Local energies for the spin-1/2 XXZ model on an open chain of five sites

The bonds ⟨ij⟩ are 1–2, 2–3, 3–4, 4–5. H = Σ J [SᵢˣSⱼˣ + SᵢʸSⱼʸ + Δ SᵢᶻSⱼᶻ], in the sector whose total Sᶻ is N below its maximum. Enclose the lowest eigenvalue E₀ for
  (a) N = 2; J = 4; Δ = 1/2
  (b) N = 2; J = 4; Δ = 0

Bounds are rounded outwards (lower ones down, upper ones up). Percentages come from the rounded numbers as printed.

(a) Turn sites 2 and 4 by π about z, which reverses the sign of the transverse terms (Marshall). No off-diagonal element is positive, so by Perron–Frobenius some ground state is nonnegative and has every symmetry. Up to the site permutation (1 5)(2 4), the amplitudes (with their weights) are ψ₁ on ↓↓↑↑↑ (2), ψ₂ on ↓↑↓↑↑ (2), ψ₃ on ↓↑↑↓↑ (2), ψ₄ on ↓↑↑↑↓ (1), ψ₅ on ↑↓↓↑↑ (2), ψ₆ on ↑↓↑↓↑ (1). The weight w counts the configurations that share an amplitude. H is symmetric for the squared norm Σ wψ², and ⟨H⟩ = Σ wψ(Hψ)/Σ wψ². On the amplitudes, H acts as
  (Hψ)₁ = ψ₁ − 2ψ₂
  (Hψ)₂ = −2ψ₁ − ψ₂ − 2ψ₃ − 2ψ₅
  (Hψ)₃ = −2ψ₂ − ψ₃ − 2ψ₄ − 2ψ₆
  (Hψ)₄ = −4ψ₃
  (Hψ)₅ = −2ψ₂ − 2ψ₆
  (Hψ)₆ = −4ψ₃ − 4ψ₅ − 2ψ₆
The row sums are −1, −7, −7, −4, −4, −10, so E₀ ≥ −10 (Gershgorin).

For any positive ψ, the lowest level is a weighted average of the entry-by-entry ratios Hψ/ψ, as the overlap of ψ with that nonnegative ground state shows. So the least ratio is a lower bound (Barta), while ⟨H⟩ is an upper bound. ψ = (1, 2, 3, 2, 2, 4) gives Hψ = (−3, −14, −19, −12, −12, −28), with ratios of about −3, −7, −6.33, −6, −6, −7. The least gives E₀ ≥ −7, and ⟨H⟩ = (−6 − 56 − 114 − 24 − 48 − 112)/(2 + 8 + 18 + 4 + 8 + 16) = −45/7 ≤ −6.4285.

ψ = (3, 9, 13, 8, 9, 19) gives Hψ = (−15, −59, −85, −52, −56, −126), with ratios of about −5, −6.56, −6.54, −6.5, −6.22, −6.63. The least gives E₀ ≥ −126/19 ≥ −6.6316, and ⟨H⟩ = (−90 − 1062 − 2210 − 416 − 1008 − 2394)/(18 + 162 + 338 + 64 + 162 + 361) = −1436/221 ≤ −6.4977.

ψ = (11, 39, 58, 36, 38, 85) gives Hψ = (−67, −253, −378, −232, −248, −554), with ratios of about −6.09, −6.49, −6.52, −6.44, −6.53, −6.52. The least gives E₀ ≥ −124/19 ≥ −6.5264, and ⟨H⟩ = (−1474 − 19734 − 43848 − 8352 − 18848 − 47090)/(242 + 3042 + 6728 + 1296 + 2888 + 7225) ≤ −6.5051.

Hence −6.5264 ≤ E₀ ≤ −6.5051, a gap of 0.47% of the trial energy's depth below the best unsymmetrized configuration (at −2). Numerically (uncertified) E₀ ≈ −6.5055, so the lower bound has 98% of the slack.

(b) Now
  (Hψ)₁ = −2ψ₂
  (Hψ)₂ = −2ψ₁ − 2ψ₃ − 2ψ₅
  (Hψ)₃ = −2ψ₂ − 2ψ₄ − 2ψ₆
  (Hψ)₄ = −4ψ₃
  (Hψ)₅ = −2ψ₂ − 2ψ₆
  (Hψ)₆ = −4ψ₃ − 4ψ₅
The row sums are −2, −6, −6, −4, −4, −8, so E₀ ≥ −8.

ψ = (1, 2, 3, 2, 2, 4) gives Hψ = (−4, −12, −16, −12, −12, −20), with ratios of about −4, −6, −5.33, −6, −6, −5. The least gives E₀ ≥ −6, and ⟨H⟩ = (−8 − 48 − 96 − 24 − 48 − 80)/(2 + 8 + 18 + 4 + 8 + 16) = −38/7 ≤ −5.4285.

ψ = (3, 8, 11, 8, 8, 14) gives Hψ = (−16, −44, −60, −44, −44, −76), with ratios of about −5.33, −5.5, −5.45, −5.5, −5.5, −5.43. The least gives E₀ ≥ −11/2 = −5.5, and ⟨H⟩ = (−96 − 704 − 1320 − 352 − 704 − 1064)/(18 + 128 + 242 + 64 + 128 + 196) = −530/97 ≤ −5.4639.

ψ = (11, 30, 41, 30, 30, 52) gives Hψ = (−60, −164, −224, −164, −164, −284), with ratios of about −5.45, −5.47, −5.46, −5.47, −5.47, −5.46. The least gives E₀ ≥ −82/15 ≥ −5.4667, and ⟨H⟩ = (−1320 − 9840 − 18368 − 4920 − 9840 − 14768)/(242 + 1800 + 3362 + 900 + 1800 + 2704) = −7382/1351 ≤ −5.4641.

Hence −5.4667 ≤ E₀ ≤ −5.4641, a gap of 0.048% of the trial energy's depth below the best unsymmetrized configuration (at 0). Numerically E₀ ≈ −5.464102, so the lower bound has over 99% of the slack.